Certified correlations of a spin-(½, ½, 1, ½) Heisenberg strip with four sites, one triangle, one square and one pendant spin per cell

Each cell n ∈ ℤ has spins aₙ, bₙ, cₙ and dₙ of lengths ½, ½, 1 and ½ (ħ = 1), and

H = Σₙ [aₙ·bₙ + aₙ·dₙ + dₙ·aₙ₊₁ + aₙ·aₙ₊₁ + bₙ·cₙ + bₙ·bₙ₊₁].

Bound the mean of O = bₙ·bₙ₊₁, averaged over n, in every ground state, and then other correlations.

Bounds are rounded outwards (lower ones down, upper ones up). Widths come from the printed bounds.

The spectrum of O runs from −0.75 to 0.25. A matrix-product state of bond dimension χ = 48 has energy at most U = −2.0012 per cell. A ground state of H is a trial state for H + tΣₙO, so if that operator's energy is at least L(t), then t⟨O⟩ ≥ L(t) − U.

For t = 2, that operator is the sum of the translates of

K = 0.8 a₁·b₁ + 0.2 a₂·b₂ + a₁·d₁ + d₁·a₂ + a₁·a₂ + b₁·c₁ + 3 b₁·b₂.

The sectors of K begin at −3.299 for total spin ½, −3.297 for 3/2, −1.784 for 5/2 and 2.25 for 7/2. So ⟨O⟩ ≥ (−3.299 + 2.0012)/2 ≥ −0.649.

For t = −1, take

K = 0.9 a₁·b₁ + 0.1 a₂·b₂ + a₁·d₁ + d₁·a₂ + a₁·a₂ + b₁·c₁.

The sectors of K begin at −1.9782 for total spin ½, −1.963 for 3/2, −0.697 for 5/2 and 1.5 for 7/2. So ⟨O⟩ ≤ (−1.979 + 2.0012)/(−1) ≤ −0.022.

Averaged over translations, any state's density matrix on the consecutive sites a₁, b₁, c₁, d₁, a₂, b₂, c₂, d₂, a₃, b₃ (written a₁…b₃) has equal marginals on its first and last six spins. Minimizing the energy over all such matrices, at round values of t picked with hindsight from the optimization below, gives:

t | L(t) | ⟨O⟩
−2 | −2.011 | ≤ 0.005
−1 | −1.904 | ≤ −0.097
−0.5 | −1.958 | ≤ −0.086
0.5 | −2.204 | ≥ −0.406
1 | −2.372 | ≥ −0.371
2 | −2.754 | ≥ −0.377

With t optimized for each side, and shown rounded, the interval closes as follows. Each row rests on separate certificates, which are not printed. Widths are fractions of the operator's spectral range.

best cluster tried of each length, by L(0) | L(0) | best t (lower, upper) | ⟨O⟩ | width | time
a₁…b₂ | −2.192 | 1.88, −0.90 | −0.649 to −0.035 | 61% | 0.07 s
a₁…c₂ | −2.161 | 1.6, −1.02 | −0.637 to −0.056 | 58% | 0.1 s
a₁…d₂ | −2.154 | 1.517, −0.95 | −0.632 to −0.070 | 56% | 0.2 s
b₁…b₃ | −2.091 | 1.71, −0.90 | −0.395 to −0.077 | 32% | 0.3 s
a₁…b₃ | −2.062 | 1.22, −0.772 | −0.370 to −0.103 | 27% | 2 s

Without any U, a₁…b₃ allows −0.501 to 0.25; with U = −1.353 (χ = 1), −0.499 to 0.25; with U = −1.88 (χ = 2), −0.430 to 0.020; with U = −1.956 (χ = 4), −0.399 to −0.052; with U = −1.985 (χ = 8), −0.382 to −0.083.

The same method bounds other means. The last two columns, from the density matrix that gives L(0) and from the trial state, are uncertified.

operator | spectral range | proved on a₁…b₃ | width | at L(0) | trial state
aₙ·bₙ | 1 | −0.397 to −0.091 | 31% | −0.248 | −0.238
aₙ·dₙ | 1 | −0.731 to 0.186 | 92% | −0.203 | −0.044
dₙ·aₙ₊₁ | 1 | −0.733 to 0.160 | 89% | −0.393 | −0.592
aₙ·aₙ₊₁ | 1 | −0.355 to 0.164 | 52% | −0.109 | −0.056
bₙ·cₙ | 1.5 | −0.969 to −0.676 | 20% | −0.856 | −0.868
bₙ·bₙ₊₁ | 1 | −0.370 to −0.103 | 27% | −0.252 | −0.204
cₙ·dₙ | 1.5 | −0.718 to 0.384 | 73% | −0.021 | 0.126
aₙ·cₙ | 1.5 | 0.110 to 0.495 | 26% | 0.383 | 0.354
bₙ·dₙ | 1 | −0.224 to 0.226 | 45% | −0.002 | −0.054

These averages over n have consequences. The spins bₙ and cₙ are entangled for at least some n, as −0.676 < −0.5, the limit for separable states. The signs of ⟨aₙ·dₙ⟩, ⟨dₙ·aₙ₊₁⟩, ⟨aₙ·aₙ₊₁⟩, ⟨cₙ·dₙ⟩ and ⟨bₙ·dₙ⟩ stay open.